Density-matrix bounds for ZnF as its bond stretches, (7e, 7o)

The bond length is set to r = 1.5, 1.78, 2.1, 2.6, 3, 3.6 and 4.5 Å. At each point H is the Coulomb Hamiltonian of 7 electrons in the 7 natural orbitals of a ²A₁ CASSCF/cc-pVDZ solution, with 16 inner orbitals (9 a₁, 1 a₂, 3 b₁, 3 b₂) kept full. This finite model is defined by its integrals in double precision, and its lower bounds say nothing about the continuum.

Orbitals at 1.78 Å (C2v labels; main atomic weights; outer means beyond the valence shells):
1 (b₁), 2 (b₂): F 2pπ
3 (a₁): σ on F; F 2p 83%, Zn 4s 9%
4 (a₁): σ on Zn; Zn 4s 77%, Zn 4p 16%
5 (a₁): partly outer F pσ
6 (b₁), 7 (b₂): outer F pπ

E(r) is H's lowest doublet eigenvalue, in millihartree (mEh) from −1877.293 hartree. The correlation energy will mean its depth below Φ, the high-spin determinant of these orbitals with most weight in that state. How do the lower bounds hold up along this path, and what do they prove about its shape?

Energy bounds are rounded outwards (lower ones down, upper ones up). The gaps and percentages that follow come from the printed numbers.

⟨H⟩ is linear in the one- and two-electron density matrices (the moments), so its minimum under conditions that every state obeys is a lower bound, here certified in interval arithmetic. The minimizing moments are called the optimum. With annihilators a, occupations n = a†a and their total N, ⟨B†B⟩ ≥ 0 for any linear combination B of monomials aa (D), a†a† (Q) or a†a (G). For aaa (T1) or a†aa (T2), the three-electron terms cancel in ⟨B†B + BB†⟩ ≥ 0. With S_z = S = 1/2, the sum rules are ⟨X(N↑ − 4)⟩ = ⟨X(N↓ − 3)⟩ = ⟨XS₊⟩ = 0 for X = 1 or a†a.

Full CI gives the trial state Ψ (²A₁), which is numerically exact, so the gaps below are the lower bounds' own slack.
r | natural occupations | weight of Φ | correlation energy | E ≤
1.5 Å | 1.98 1.98 1.98 1.00 0.02 0.02 0.02 | 0.97 | 94.9 | −37.637
1.78 Å | 1.98 1.98 1.98 1.00 0.02 0.02 0.02 | 0.97 | 100 | −99.965
2.1 Å | 1.98 1.98 1.97 1.00 0.03 0.02 0.02 | 0.97 | 104 | −76.783
2.6 Å | 1.98 1.98 1.96 1.00 0.03 0.02 0.02 | 0.96 | 107 | −12.195
3 Å | 1.99 1.99 1.93 1.00 0.07 0.01 0.01 | 0.94 | 73.3 | 20.458
3.6 Å | 1.99 1.99 1.94 1.00 0.06 0.01 0.01 | 0.96 | 51.8 | 23.668
4.5 Å | 1.99 1.99 1.94 1.00 0.06 0.01 0.01 | 0.96 | 51.0 | 23.924

Lower bounds, with each gap as a share of the correlation energy:
r | DQ | DQG | DQG+T1 | DQG+T1+T2
1.5 Å | −515 (503%) | −39.057 (1.5%) | −38.792 (1.2%) | −37.799 (0.17%)
1.78 Å | −608 (508%) | −101.584 (1.6%) | −101.297 (1.3%) | −100.161 (0.20%)
2.1 Å | −616 (518%) | −78.750 (1.9%) | −78.309 (1.5%) | −77.000 (0.21%)
2.6 Å | −575 (526%) | −15.19 (2.8%) | −13.989 (1.7%) | −12.417 (0.21%)
3 Å | −485 (690%) | 16.84 (4.9%) | 18.542 (2.6%) | 20.331 (0.17%)
3.6 Å | −473 (959%) | 21.789 (3.6%) | 22.761 (1.8%) | 23.623 (0.087%)
4.5 Å | −506 (1039%) | 22.372 (3.0%) | 23.387 (1.1%) | 23.886 (0.075%)
mean seconds | 0.2 | 0.6 | 1.1 | 8.2

Next is the DQG optimum, uncertified. An eigenvalue is the least value of a condition's mean square over B with coefficients of norm 1 (– if above −10⁻⁵).
r | DQG gap | largest difference from Ψ's occupations | T1 eigenvalue | T2 eigenvalue | gap closed by T1
1.5 Å | 1.420 | 0.0008 | −0.00047 | −0.00063 | 19%
1.78 Å | 1.619 | 0.0011 | −0.00057 | −0.00075 | 18%
2.1 Å | 1.967 | 0.0021 | −0.00093 | −0.0014 | 22%
2.6 Å | 2.995 | 0.0066 | −0.0017 | −0.0027 | 40%
3 Å | 3.618 | 0.019 | −0.0027 | −0.0048 | 47%
3.6 Å | 1.879 | 0.016 | −0.0023 | −0.0044 | 52%
4.5 Å | 1.552 | 0.013 | −0.0013 | −0.0038 | 65%

At 1.78 Å, Ψ has the leading weights |2221000⟩ 0.970, |1121011⟩ 0.0054, |1211110⟩ 0.0053 (digits are occupations of that point's natural orbitals, in order). The DQG optimum violates T1, for example on orbitals 1, 2 [F 2pπ] and 7 [outer F pπ]. For B = a₇↓a₂↓a₁↓ (braces are anticommutators), {B†, B} = n₁↓n₂↓n₇↓ + (1−n₁↓)(1−n₂↓)(1−n₇↓) = 1 − n₁↓ − n₂↓ − n₇↓ + n₁↓n₂↓ + n₁↓n₇↓ + n₂↓n₇↓ has the mean 0.0002 in Ψ, but −0.0002 in that optimum. Alone, this inequality gains next to nothing.

That optimum also violates T2, for example on orbitals 1 [F 2pπ], 3 [σ on F], 5 [partly outer F pσ] and 6 [outer F pπ]. Take B₁ = a†₆↑a₆↓a₃↓ and B₂ = a†₅↑a₆↓a₁↓.
rounded mean of | Ψ | DQG
{B₁†, B₁} = n₃↓(1−n₆↑)n₆↓ + (1−n₃↓)n₆↑(1−n₆↓) = n₆↑ − n₃↓n₆↑ + n₃↓n₆↓ − n₆↑n₆↓ | 0.00664 | 0.00712
{B₂†, B₂} = n₁↓(1−n₅↑)n₆↓ + (1−n₁↓)n₅↑(1−n₆↓) | 0.00031 | 0.00007
{B₁†, B₂} = −[n₆↓ + (1−n₆↓)]a†₃↓a†₅↑a₆↑a₁↓ = −a†₃↓a†₅↑a₆↑a₁↓ | −0.00079 | −0.00104
In the last column the cross term's size exceeds the Cauchy–Schwarz limit √(0.00712×0.00007) = 0.00071. For B = B₁ + 5B₂, ⟨B†B + BB†⟩ = 0.00712 + 25×0.00007 − 10×0.00104 = −0.00153, against 0.00649 in Ψ. Alone, this 2×2 block gains next to nothing.

At 3 Å, where the DQG gap is largest in mEh, Ψ has the leading weights |2221000⟩ 0.936, |2211100⟩ 0.033, |2201200⟩ 0.015. The DQG optimum violates T1, for example on orbitals 1 [F 2pπ], 4 [σ*], 5 [Zn 4pσ] and 6 [outer F pπ]. Take B₁ = a₆↓a₅↑a₁↑ and B₂ = a₆↑a₄↓a₁↑.
rounded mean of | Ψ | DQG
{B₁†, B₁} = n₁↑n₅↑n₆↓ + (1−n₁↑)(1−n₅↑)(1−n₆↓) = 1 − n₁↑ − n₅↑ − n₆↓ + n₁↑n₅↑ + n₁↑n₆↓ + n₅↑n₆↓ | 0.0034 | 0.0033
{B₂†, B₂} = n₁↑n₄↓n₆↑ + (1−n₁↑)(1−n₄↓)(1−n₆↑) | 0.0002 | −0.0002
{B₁†, B₂} = [n₁↑ + (1−n₁↑)]a†₅↑a†₆↓a₆↑a₄↓ = a†₅↑a†₆↓a₆↑a₄↓ | −0.0003 | −0.0016
The last column's −0.0002 for B₂ is already impossible, and the cross term makes it worse. For B = B₁ + 2B₂, ⟨B†B + BB†⟩ = 0.0033 − 4×0.0002 − 4×0.0016 = −0.0039, against 0.0030 in Ψ. Alone, this 2×2 block gains next to nothing.

That optimum also violates T2, for example on orbitals 1 [F 2pπ], 5 [Zn 4pσ] and 6 [outer F pπ]. For B = a†₅↓a₆↑a₁↑, {B†, B} = n₁↑(1−n₅↓)n₆↑ + (1−n₁↑)n₅↓(1−n₆↑) = n₅↓ − n₁↑n₅↓ + n₁↑n₆↑ − n₅↓n₆↑ has the mean 0.0002 in Ψ, but −0.0003 in that optimum. Alone, this inequality gains next to nothing.

At 4.5 Å, Ψ has the leading weights |2221000⟩ 0.961, |2201200⟩ 0.029, |1121011⟩ 0.0047. The DQG optimum violates T2, for example on orbitals 3 [Zn 4sσ], 4 [F 2pσ] and 5 [Zn 4pσ]. For B = a†₄↓a₅↑a₃↑, {B†, B} = n₃↑(1−n₄↓)n₅↑ + (1−n₃↑)n₄↓(1−n₅↑) = n₄↓ − n₃↑n₄↓ + n₃↑n₅↑ − n₄↓n₅↑ has the rounded mean 0.0000 in Ψ, but −0.0006 in that optimum. Alone, this inequality, the better of two tried, gives E ≥ 22.376, closing 0.3% of the gap.

One point's lower bound and another's upper bound enclose E(4.5 Å) − E(1.78 Å), which the trial energies put at 123.889.
conditions | at least | at most | width over that
DQG | 22.372 − (−99.965) = 122.337 | 23.924 − (−101.584) = 125.508 | 2.6%
DQG+T1 | 23.387 − (−99.965) = 123.352 | 23.924 − (−101.297) = 125.221 | 1.5%
DQG+T1+T2 | 23.886 − (−99.965) = 123.851 | 23.924 − (−100.161) = 124.085 | 0.19%
DQG proves that 1.78 Å is the lowest of these points in this orbital space, whereas DQ cannot rule out 1.5 Å, 2.1 Å, 2.6 Å, 3 Å, 3.6 Å or 4.5 Å.